He⁺ in a spherical cavity with a Neumann wall: Temple and Lehmann bounds

In atomic units, H = −½∇² − 2/r acts in the 3D continuum region r < 10, with ∂ψ/∂r = 0 at r = 10. Enclose E, the second level with ℓ = 3. Levels are counted within that sector.

Bounds, including intermediate ones, are rounded outwards (lower ones down, upper ones up). Gaps and percentages come from the printed numbers.

If E < ρ ≤ E₃, the third level, then (H − E)(H − ρ) ≥ 0. That gives Temple's E ≥ ⟨H⟩ − variance/(ρ − ⟨H⟩) whenever ⟨H⟩ < ρ. A polynomial with two nodes whose local energy Hψ/ψ is proved to exceed 0.303 shows that E₃ does too. Rounding down, take ρ = 0.3.

Put r = 10x and write the radial function as r³ f(x). On 0 < x < 1,
  Hf = [−x f″ − 8f′ − 40f]/(200x).
The measure is x⁸ dx, and f needs f′(1) = −3f(1). The first three basis functions are
  f₁ = 4 − 3x,  Hf₁ = −(17/25)/x + 3/5
  f₂ = 5x − 4x²,  Hf₂ = −(1/5)/x − 16/25 + (4/5)x
  f₃ = 6x² − 5x³,  Hf₃ = −27/50 − (9/20)x + x²
i, j | ⟨fᵢ, fⱼ⟩ | ⟨fᵢ, Hfⱼ⟩ | ⟨Hfᵢ, Hfⱼ⟩
1, 1 | 97/495 | −2/75 | 71/17500
1, 2 | 2/11 | −593/24750 | 1171/315000
2, 2 | 73/429 | −53/2475 | 299/86625
1, 3 | 145/858 | −119/5500 | 379/110000
2, 3 | 29/182 | −206/10725 | 43/13200
3, 3 | 41/273 | −1709/100100 | 901/286000

The 2×2 secular equation 2287500ε² + 170500ε − 24037 = 0 has roots −0.14634 and 0.071805 (rounded up), so E ≤ 0.071805. Lehmann's vector, which maximizes the Temple bound, is near
  f = 9f₁ − 10f₂ = 36 − 77x + 40x²,
  Hf = −(103/25)/x + 59/5 − 8x,
with ⟨H⟩ = 364/5205 ≈ 0.070 and variance 0.02386. Subtracting 0.02386/0.23 ≈ 0.104 gives E ≥ −0.034.
The 3×3 secular equation ε³ − 0.3213625ε² − 0.06187557ε + 0.001158423 ≈ 0 has roots −0.14835, 0.017259 and 0.45246 (rounded up), so E ≤ 0.017259. Lehmann's vector is near
  f = 24f₁ − 42f₂ + 17f₃ = 96 − 282x + 270x² − 85x³,
  Hf = −(198/25)/x + 321/10 − (165/4)x + 17x²,
with ⟨H⟩ = 2073/78580 ≈ 0.02638 and variance 0.004522. Subtracting 0.004522/0.2736 ≈ 0.01653 gives E ≥ 0.0098.

More polynomials close the gap, which is given relative to Δ = E₃ − E ≈ 0.293:
functions | Ritz upper | Temple with Ritz's vector | Lehmann lower | gap/Δ | seconds
2 | 0.08 | −0.04 | −0.04 | 0.41 | 0.002
3 | 0.0173 | −0.0013 | 0.0100 | 0.025 | 0.003
4 | 0.01085 | 0.00876 | 0.01028 | 0.0019 | 0.004
5 | 0.010453 | 0.010359 | 0.010389 | 2.2e-4 | 0.005
7 | 0.010442268 | 0.010442245 | 0.010442251 | 5.8e-8 | 0.009

At ρ = 0.3, raising the lower bound from 0.0100 to 0.010442251 closes 6.1% of the 3-function gap.

Local-energy bounds on the same level as the outer wall moves:
outer wall's r | lower | upper
7 | 0.24907 | 0.24908
9 | 0.05931 | 0.05932
10 | 0.01044 | 0.01045
13 | −0.06155 | −0.06154
The level crosses zero between r = 10 and 13.